Two-dimensional H₂⁺ at a bond length of 0.4 in an elliptical cavity: bounding the mean distance from a nucleus from both sides by a moment bootstrap

An electron moves in the xz plane around two fixed nuclei on the z axis: A, of charge 1, at z = −0.2, and B, of charge 1, at z = 0.2. Its distances are a from A and b from B. A hard wall confines it to a + b ≤ 0.6. E is the ground-state energy. In atomic units, without the constant Coulomb energy between A and B,
  H = −∇²/2 + V, with V = −1/a − 1/b.
Take it as known from a trial state that E ≤ 31.7614. The trial state's other means are not bounds, however. The task is to bound the mean distance from a nucleus in the exact state, without a basis set.

The configurations are |a − b| ≤ 0.4 ≤ a + b ≤ 0.6. Let c = (a² + b² − 0.16)/(2ab), the cosine of the angle between the directions to A and B. The lowest state is unique and has no nodes, so it is a function of a and b that is symmetric in a and b. With Δ = ∇²,
  |∇a|² = 1, |∇b|² = 1, ∇a·∇b = c, Δa = 1/a, Δb = 1/b.
The quantity to bound is the mean of O = a/2 + b/2. In the trial state, which comes from a large variational calculation, this mean is about 0.217 (computed).

Let ψ be the lowest state, ⟨X⟩ the mean of X with weight |ψ|², and g = ∇ ln ψ. For any function f, ⟨f(H − E)⟩ = 0, which after integrating by parts reads
  ⟨f|g|²/2 + f(V − E) − Δf/4⟩ = 0.
For any vector field Y, integrating by parts gives
  ⟨Y·g + div Y/2⟩ = 0,
where div(h∇v) = ∇h·∇v + hΔv. Here Y and ∇f must stay bounded near the charges, have no jumps, and grow at most like a power, so that no boundary term is left. The bootstrap keeps a few of these identities, forgets that they come from a wave function, and allows any probability distribution of the configuration and of g that satisfies them. The bound is the most extreme mean of any allowed distribution. An identity that this distribution already satisfies can't improve it alone. One that it violates may not either, if other distributions tie with it. To prove a bound, add the identities with multipliers, so that f and Y become sums. Completing the square in g gives
  ⟨f(V − E) − Δf/4 + div Y/2 − |Y|²/(2f)⟩ ≤ 0, provided that f ≥ 0.
As f ≥ 0, this stays true with E raised to 31.7614. Call the function in these brackets U. Then if O + U ≥ C everywhere, ⟨O⟩ ≥ C, and if O − U ≤ C everywhere, ⟨O⟩ ≤ C. “Proved” means that this was verified rigorously for all configurations by Bernstein subdivision. Proved bounds are rounded outwards. Limits are for ε → 0⁺, and a vanishing probability can still add to a mean that is large there. The distributions are rounded, so they meet even the kept identities only to within about 3% of their terms.

Each round scans a list of 16 simple identities for single additions, taking each f with its matching Y. It also looks for groups, by adding all the identities up to some degree and, if they gain, dropping the least useful in turn. It sets aside additions that gain too little, are numerically doubtful, or would bring more than 6 new identities or 14 in all. Of the rest it keeps the one with the largest estimate of ln(old gap/new gap)/(n + 1), even if another has a better bound. Here n is the number of identities added, and the gap is to the trial state's mean of O. Any other additions shown are picked afterwards, and only if their bounds are worse and don't nearly tie. The tests on the distributions also come afterwards, and play no part in the choice.

First the lower bound. Start with (1) and (2):
  (1) f = 1: ⟨|g|²⟩/2 − ⟨1/a⟩ − ⟨1/b⟩ − E = 0.
  (2) Y = ∇a + ∇b: ⟨∇a·g⟩ + ⟨∇b·g⟩ + ⟨1/a⟩/2 + ⟨1/b⟩/2 = 0.
With f = 0.00016 and Y = 0.002∇a + 0.002∇b, ⟨O⟩ ≥ 0.2033 is proved.

Round 1. Some of the candidate identities:
  (3) f = a + b: ⟨(a + b)|g|²⟩/2 − ⟨1/a⟩/4 − ⟨1/b⟩/4 − 2 − ⟨a/b⟩ − ⟨b/a⟩ − E⟨a + b⟩ = 0.
  (4) Y = a∇b + b∇a: ⟨b∇a·g⟩ + ⟨a∇b·g⟩ + ⟨a/b⟩/2 + ⟨b/a⟩/2 + ⟨c⟩ = 0.
  (5) Y = a∇a + b∇b: ⟨a∇a·g⟩ + ⟨b∇b·g⟩ + 2 = 0.
  (6) Y = a²b∇a + ab²∇b: ⟨a²b∇a·g⟩ + ⟨ab²∇b·g⟩ + 3⟨ab⟩ + ⟨a²c⟩/2 + ⟨b²c⟩/2 = 0.
  (7) Y = a²∇a + b²∇b: ⟨a²∇a·g⟩ + ⟨b²∇b·g⟩ + 3⟨a⟩/2 + 3⟨b⟩/2 = 0.
Adding identities to those kept so far would give (computed):
  (3), (4) and (5): ⟨O⟩ ≥ 0.2060
  (6): ⟨O⟩ ≥ 0.2082
  (5): ⟨O⟩ ≥ 0.2044
  (7): no gain (meaning under about 1% of what is left to gain)
Keep (6). With f = 0.00027 and Y = (0.0025 + 0.1a²b)∇a + (0.0025 + 0.1ab²)∇b, ⟨O⟩ ≥ 0.2078 is proved.
The allowed distribution with the smallest ⟨O⟩ is about this one (computed), which no wave function has:
  probability 0.837 at a = 0.297, b = 0.103 (between A and B, on the side of B), with g = −12.6∇a − 10.4∇b
  probability 0.14 at a = 0.442, b = 0.042 (on the axis, on the side of B), with g = −12.3∇a − 9.55∇b
  probability 0.023 at a = 0.45, b = 0.15 (at the wall, on the side of B), with g = −20.5∇a − 13∇b

Round 2. Some of the candidate identities, tested on this distribution with E = 31.7614:
  (8) f = a² + b²: ⟨(a² + b²)|g|²⟩/2 − 2 − ⟨a²/b⟩ − ⟨a⟩ − ⟨b²/a⟩ − ⟨b⟩ − E⟨a² + b²⟩ = 0.
    Here the left side is 8.98 − 2.00 − 1.40 − 0.32 − 0.03 − 0.10 − 3.67 ≈ 1.46.
  (9) Y = a²∇b + b²∇a: ⟨b²∇a·g⟩ + ⟨a²∇b·g⟩ + ⟨a²/b⟩/2 + ⟨b²/a⟩/2 + ⟨ac⟩ + ⟨bc⟩ = 0.
    Here the left side is −0.039 − 0.542 + 0.700 + 0.016 − 0.182 − 0.079 ≈ −0.126.
  (7) as above.
    Here the left side is −0.885 + 0.002 + 0.481 + 0.143 ≈ −0.259.
  (5) as above.
    Here the left side is −2.18 − 0.02 + 2.00 ≈ −0.20.
  (4) as above.
    Here the left side is −0.41 − 1.04 + 1.98 + 0.16 − 0.69 ≈ 0.00.
  (3) as above.
    Here the left side is 22.8 − 0.8 − 2.9 − 2.0 − 4.0 − 0.3 − 13.2 ≈ −0.4.
  (10) f = ab: ⟨ab|g|²⟩/2 − ⟨a/b⟩/4 − ⟨b/a⟩/4 − ⟨a⟩ − ⟨b⟩ − ⟨c⟩/2 − E⟨ab⟩ = 0.
    Here the left side is 1.34 − 0.99 − 0.08 − 0.32 − 0.10 + 0.34 − 0.95 ≈ −0.76.
  (11) Y = ab∇a + ab∇b: ⟨ab∇a·g⟩ + ⟨ab∇b·g⟩ + ⟨a⟩ + ⟨b⟩ + ⟨ac⟩/2 + ⟨bc⟩/2 = 0.
    Here the left side is −0.155 − 0.036 + 0.321 + 0.096 − 0.091 − 0.039 ≈ 0.096.
Adding identities to those kept so far would give (computed):
  (7), (8) and (9): ⟨O⟩ ≥ 0.2107
  (5): ⟨O⟩ ≥ 0.2083
  (4): no gain
  (3), (4) and (5): ⟨O⟩ ≥ 0.2096
  (10) and (11): ⟨O⟩ ≥ 0.2092
Keep (7), (8) and (9). Leaving one of them out would give, for example (computed):
  (8) and (9) alone: ⟨O⟩ ≥ 0.2086
  (7) and (8) alone: ⟨O⟩ ≥ 0.2089
With f = 0.00055 − 0.002a² − 0.002b² and Y = (0.005 − 0.02a² − 0.019b² + 0.08a²b)∇a + (0.005 − 0.019a² − 0.02b² + 0.08ab²)∇b, ⟨O⟩ ≥ 0.2105 is proved.

Round 3. Adding identities to those kept so far would give (computed):
  (4): ⟨O⟩ ≥ 0.2119
  (5): ⟨O⟩ ≥ 0.2132
Keep (5). With f = 0.00067 − 0.0023a² − 0.0023b² and Y = (0.0017 + 0.027a − 0.06a² − 0.004b² + 0.02a²b)∇a + (0.0017 + 0.027b − 0.004a² − 0.06b² + 0.02ab²)∇b, ⟨O⟩ ≥ 0.2131 is proved.

Round 4. Adding identities to those kept so far would give (computed):
  (3), (10) and (11): ⟨O⟩ ≥ 0.2143
  (11): ⟨O⟩ ≥ 0.2135
  (4): ⟨O⟩ ≥ 0.2133
  (3) and (4): ⟨O⟩ ≥ 0.2134
Keep (3), (10) and (11). Leaving one of them out would give, for example (computed):
  (3) and (10) alone: ⟨O⟩ ≥ 0.2139
  (3) and (11) alone: ⟨O⟩ ≥ 0.2138
With f = 0.002017 − 0.005a − 0.005b + 0.0023a² + 0.008ab + 0.0023b² and Y = (0.00068 + 0.04a − 0.085a² − 0.03ab + 0.0006b² + 0.026a²b)∇a + (0.00068 + 0.04b + 0.0006a² − 0.03ab − 0.085b² + 0.026ab²)∇b, ⟨O⟩ ≥ 0.2142 is proved.

Now the upper bound. Start with (1) and (2).
These alone give nothing beyond the range of O itself (computed).

Round 1. Adding identities to those kept so far would give (computed):
  (3): ⟨O⟩ ≤ 0.278
  (4): no gain
  (5): no gain
Keep (3). With f = 0.0078 − 0.013a − 0.013b and Y = 0, ⟨O⟩ ≤ 0.279 is proved.

Round 2. Adding identities to those kept so far would give (computed):
  (4): no gain
  (8), (10) and (11): ⟨O⟩ ≤ 0.240
  (5): ⟨O⟩ ≤ 0.276
Keep (8), (10) and (11). Leaving one of them out would give, for example (computed):
  (8) and (10) alone: ⟨O⟩ ≤ 0.267
  (8) and (11) alone: ⟨O⟩ ≤ 0.276
With f = −0.0181 + 0.077a + 0.077b − 0.076a² − 0.16ab − 0.076b² and Y = (0.0077 − 0.08ab)∇a + (0.0077 − 0.08ab)∇b, ⟨O⟩ ≤ 0.241 is proved.

Round 3. Adding identities to those kept so far would give (computed):
  (4): no gain
  (7): ⟨O⟩ ≤ 0.2379
  (5): ⟨O⟩ ≤ 0.2390
  (5) and (7): ⟨O⟩ ≤ 0.2354
  (9): ⟨O⟩ ≤ 0.2397
Keep (5) and (7). With f = −0.01486 + 0.062a + 0.062b − 0.059a² − 0.13ab − 0.059b² and Y = (0.0064 − 0.02a + 0.05a² − 0.05ab)∇a + (0.0064 − 0.02b − 0.05ab + 0.05b²)∇b, ⟨O⟩ ≤ 0.2359 is proved.
One more round was tried, but did not end in a better proved bound.

Together, 0.2142 ≤ ⟨O⟩ ≤ 0.2359.